9 to 51 fermions held together by anharmonic springs

N identical fermions move in the three-dimensional continuum at zero total momentum, with H = Σpᵢ²/2m + Σv(rᵢⱼ) over all pairs and v(r) = r² + r⁴. Units are ħ = m = 1. They have four spin states. Bound the bottom E of the spectrum when these hold 3 + 3 + 2 + 1, 3 + 3 + 3 + 3, 7 + 3 + 2 + 1 or 20 + 18 + 10 + 3 particles.

Bounds are rounded outwards (lower ones down, upper ones up), with each boson energy in the summary rounded up. Gaps come from the printed numbers.

Pairs. At zero total momentum H is the sum over pairs of ap² + v with a = 2/N (Hall–Post), so an even pair is above that operator's lowest even level, and an odd pair above its lowest odd one. Even pairs outnumber odd ones by at most Σ(column − row) over the Young diagram whose columns are the spin populations.
Stars. H is also half the sum, over each choice of a central particle, of the others moving independently around it in ap² + v with a = 1/(N − 1) (Lévy-Leblond). They must fill its levels by Pauli's rule. Let Fₙ be the sum of the lowest n states; labels such as 1p count the levels within a partial wave. A spin state with n particles then contributes [(N − n)Fₙ + nFₙ₋₁]/2.
Upper bounds come from determinants of oscillator orbitals, the lowest being exp(−r²/2s), filled in the order x, y, z, xx, xy, xz, yy, …. With Q quanta, their internal kinetic energy is (Q + (3/2)(N − 1))/2s, and their potential energy is a sum of Talmi integrals Iₖ, the means of v in the densities r²ᵏ exp(−r²/2s). As v is convex in r², any tangent α + λr² lies below it, and that solvable problem bounds E from the same side (envelope theory).

N = 3 + 3 + 2 + 1. At a = 2/9 the even and odd levels are at least 1.890 and 3.356. The diagram gives 3, so on average at least 16.5 of the 36 pairs are odd, and E ≥ 19.5 × 1.890 + 16.5 × 3.356 ≥ 92.2. At a = 1/8 the lowest states are at or above 1.352 (1s) and 2.386 (1p ×3), so E ≥ 6 F₃ + 6.5 F₂ + 5 F₁ = 6 × 6.124 + 6.5 × 3.738 + 5 × 1.352 ≥ 67.8. The determinant has Q = 5 and ⟨H⟩ = 8.5/s + (35/2)I₀ + (29/2)I₁ + 4I₂. At s = 0.139, I₀, I₁, … ≈ 0.7068, 1.371, 2.190, so ⟨H⟩ ≈ 61.2 + 41.0 and E ≤ 102.2. The tangent at r = 0.811 has α ≈ −0.4326 and λ ≈ 2.315, so E ≥ 36α + 17√(18λ) ≥ 94.1.

N = 3 + 3 + 3 + 3. At a = 1/6 the even and odd levels are at least 1.597 and 2.828. The diagram gives 6, so at least 30 of the 66 pairs are odd, and E ≥ 36 × 1.597 + 30 × 2.828 ≥ 142.3. At a = 1/11 the lowest states are at or above 1.126 (1s) and 1.979 (1p ×3), so E ≥ 18 F₃ + 6 F₂ = 18 × 5.084 + 6 × 3.105 ≥ 110.1. The determinant has Q = 8 and ⟨H⟩ = 12.25/s + 30I₀ + 24I₁ + 12I₂. At s = 0.124, I₀, I₁, … ≈ 0.60264, 1.1582, 1.8367, so ⟨H⟩ ≈ 98.79 + 67.92 and E ≤ 166.8. The tangent at r = 0.781 has α ≈ −0.3721 and λ ≈ 2.220, so E ≥ 66α + 24.5√(24λ) ≥ 154.2.

N = 7 + 3 + 2 + 1. At a = 2/13 the even and odd levels are at least 1.525 and 2.697. The diagram gives −15, so on average at least 46.5 of the 78 pairs are odd, and E ≥ 31.5 × 1.525 + 46.5 × 2.697 ≥ 173.4. At a = 1/12 the lowest states are at or above 1.071 (1s), 1.882 (1p ×3) and 2.753 (1d ×5), so E ≥ 3 F₇ + 3.5 F₆ + 5 F₃ + 7 F₂ + 7 F₁ = 3 × 14.976 + 3.5 × 12.223 + 5 × 4.835 + 7 × 2.953 + 7 × 1.071 ≥ 140.0. The determinant has Q = 12 and ⟨H⟩ = 15/s + (407/16)I₀ + (645/16)I₁ − (15/16)I₂ + (211/16)I₃. At s = 0.117, I₀, I₁, … ≈ 0.55633, 1.0641, 1.6814, 2.4082, so ⟨H⟩ ≈ 128.21 + 87.23 and E ≤ 215.5. The tangent at r = 0.805 has α ≈ −0.4199 and λ ≈ 2.296, so E ≥ 78α + 30√(26λ) ≥ 199.0.

N = 20 + 18 + 10 + 3. At a = 2/51 the even and odd levels are at least 0.700 and 1.219. The diagram gives −344, so on average at least 809.5 of the 1275 pairs are odd, and E ≥ 465.5 × 0.700 + 809.5 × 1.219 ≥ 1312. At a = 1/50 the lowest states are at or above 0.482 (1s), 0.833 (1p ×3), 1.205 (1d ×5), 1.238 (2s), 1.594 (1f ×7) and 1.645 (2p ×3), so E ≥ 15.5 F₂₀ + 10 F₁₉ + 16.5 F₁₈ + 9 F₁₇ + 20.5 F₁₀ + 5 F₉ + 24 F₃ + 1.5 F₂ = 15.5 × 26.337 + 10 × 24.692 + 16.5 × 23.047 + 9 × 21.402 + 20.5 × 10.244 + 5 × 9.006 + 24 × 2.148 + 1.5 × 1.315 ≥ 1536. The determinant has Q = 101 and ⟨H⟩ = 88/s + ⟨V⟩. At s = 0.0642, ⟨H⟩ ≈ 1371 + 973 and E ≤ 2344. The tangent at r = 0.703 has α ≈ −0.24424 and λ ≈ 1.9884, so E ≥ 1275α + 176√(102λ) ≥ 2195.

Summary. The first bound puts every pair in the even level. The gap is between the best lower bound and the upper one, relative to the trial state's kinetic energy.
N | no Pauli rule | parity | stars | envelope | upper bound | gap
3 + 3 + 2 + 1 | 68.0 | 92.2 | 67.8 | 94.1 | 102.2 | 13% (envelope)
3 + 3 + 3 + 3 | 105.4 | 142.3 | 110.1 | 154.2 | 166.8 | 13% (envelope)
7 + 3 + 2 + 1 | 118.9 | 173.4 | 140.0 | 199.0 | 215.5 | 13% (envelope)
20 + 18 + 10 + 3 | 892 | 1312 | 1536 | 2195 | 2344 | 11% (envelope)
Subtracting the energy of a Gaussian state of as many bosons proves that antisymmetry costs at least 94.1 − 68.4 = 25.7 for N = 9, 154.2 − 105.9 = 48.3 for N = 12, 199.0 − 119.5 = 79.5 for N = 13 and 2195 − 895 = 1300 for N = 51.